An electron outside a neutral metal sphere

The sphere has radius a = 60 and charge 0, and the electron has ℓ = 1. At height z, with the centrifugal term included, v = 0.25/z − 0.25/(z + 120) − 31/(z + 60)². In atomic units H = −½ d²/dz² + V on the continuum z > 0, with a hard wall at 0 and V = −v. Enclose E, the second level.

Bounds are rounded outwards (lower ones down, upper ones up). Gaps come from the printed numbers.

Near 0, v ≈ 0.25/z − 77/7200, and far out v ≈ −1/(z + 60)² + 108000/(z + 60)⁴.

Some values, each from the unrounded v:
z | z·v | V
0.9 | 0.241 | −0.267
3 | 0.220 | −0.0735
7 | 0.188 | −0.0268
10 | 0.168 | −0.0168
20 | 0.117 | −0.00587
30 | 0.0852 | −0.00284
40 | 0.0635 | −0.00159
70 | 0.0295 | −4.21e-4
100 | 0.0153 | −1.53e-4

Temple's E ≥ ⟨H⟩ − variance/(ρ − ⟨H⟩) needs a floor ρ under all but two levels. Counting nodes in a staircase below V gives ρ = −0.00009.

Lehmann's and Ritz's bounds from z (1 + (α − 0.25)z)exp(−αz), with a geometric sequence of α chosen afresh in each row. The moments (uncertified) are Ritz's, and the variance is that of the mixture with the highest Temple bound. Gaps are relative to the binding at the best upper bound.
functions | first α | ratio | ⟨z⟩ | ⟨v⟩ | variance | lower | upper | gap/binding | seconds, given the α
2 | 0.089 | 2 | 30.7 | 0.00598 | 5.2e-8 | −0.001763 | −0.001730 | 0.019 | 0.01
3 | 0.089 | 1.5 | 29.6 | 0.00655 | 4.9e-9 | −0.0017395 | −0.0017370 | 0.0014 | 0.01
4 | 0.08 | 1.5 | 29.9 | 0.00653 | 2.3e-10 | −0.001738704 | −0.001738618 | 4.9e-5 | 0.01
6 | 0.06 | 1.3 | 30.0 | 0.00653 | 7.4e-12 | −0.0017386696 | −0.0017386667 | 1.7e-6 | 0.02
9 | 0.04 | 1.3 | 30.0 | 0.00653 | 2.1e-15 | −0.0017386668648 | −0.0017386668636 | 6.9e-10 | 0.03

So −0.0017386668648 ≤ E ≤ −0.0017386668636. Half of the variance comes from z < 15 with two functions, and from z < 33 with 9. The state is bound by about 47.3 meV, 1.6 nm above the wall on average.

Some low levels:
level | lower | upper
1 | −0.0221102 | −0.0221101
2 | −0.0017387 | −0.0017386
Two more cases were skipped as too weakly bound, if bound at all.